Proving the ground-state spin of a sawtooth ring of 4 triangles as a site energy varies

The eight sites have one orbital each, and the 12 bonds are 1–2–3–4, 1–4, 1–5, 1–6, 2–5, 2–7, 3–7, 3–8, 4–6 and 4–8. The Hamiltonian is H = −t Σ hᵢⱼ + U Σ nᵢ↑nᵢ↓, where hᵢⱼ = Σσ (c†ᵢσ cⱼσ + h.c.) hops along a bond. Here t = 1 and U = 8, so energies are in units of t.

Let H(λ) be this Hamiltonian with the energy of sites 1, 2, 3 and 4 lowered by λ. E(S) is the finite model's lowest energy with four electrons and total spin S. Which spin is lowest at each point of 0.5 ≤ λ ≤ 2?

Lower bounds are rounded down, intervals where the spin is proved are rounded inwards, and those that contain a crossing outwards. Percentages come from the printed intervals.

Values on a grid prove nothing in between, but each E is a minimum of functions linear in λ, and so is concave. It therefore lies above the chord through any two lower bounds, between their points, and below the straight line ⟨H(λ)⟩ of any one trial state, whose slope is that state's occupation of the shifted sites, with a minus sign. The lower bounds below come from verified Cholesky factorizations (the numbers of multiplets are 336 for S = 0 and 378 for S = 1; 0.3 s in all), and the lines from the lowest state at each point, rounded upwards.

λ | E(0) ≥ | line above E(0) | E(1) ≥ | line above E(1) | other spins ≥
0.5 | −8.5352 | −7.2103 − 2.6496λ | −8.7618 | −7.5788 − 2.3658λ | −6.9808
1.2 | −10.4778 | −7.0019 − 2.8965λ | −10.5247 | −7.323 − 2.668λ | −8.4338
1.4 | −11.0637 | −6.9166 − 2.9621λ | −11.0666 | −7.2164 − 2.75λ | −8.8809
1.5 | −11.3615 | −6.8705 − 2.9939λ | −11.3436 | −7.1583 − 2.7901λ | −9.1091
2 | −12.8964 | −6.6109 − 3.1427λ | −12.7867 | −6.8285 − 2.979λ | −10.2926

The lines above E(1) from λ = 0.5 and 1.2 meet at λ ≈ 0.84646, at a height of −9.5814. The nearest rival chord, under E(0), is at −9.4967 there and clears both ends too, so S = 1 on that whole interval. Between λ = 1.4 and 1.5, the chord under E(0) minus the line −7.2164 − 2.75λ above E(1) goes from 0.0027 to −0.0201, which gives S = 1 from 1.4 up to 1.4118. Between λ = 1.5 and 1.4, the chord under E(1) minus the line −6.8705 − 2.9939λ above E(0) goes from 0.01775 to −0.00464, which gives S = 0 from 1.5 down to 1.421. The points were chosen one at a time, each near the middle of a long stretch that was still open. Using every interval's chords and the lines from its two ends, they decide this much:

point added | proved | share of the range left open
0.5 and 2 | S = 1 on (0.5, 0.91); S = 0 on (1.77, 2) | 57%
1.5 | S = 1 on (0.5, 1); S = 0 on (1.46, 2) | 31%
1.2 | S = 1 on (0.5, 1.383); S = 0 on (1.433, 2) | 3.3%
1.4 | S = 1 on (0.5, 1.4118); S = 0 on (1.416, 2) | 0.28%

The triplet and the singlet cross somewhere in 1.4118 ≤ λ ≤ 1.4160. At λ = 1.4 their lines' slopes are −2.75 and −2.9621, so raising λ favours the singlet.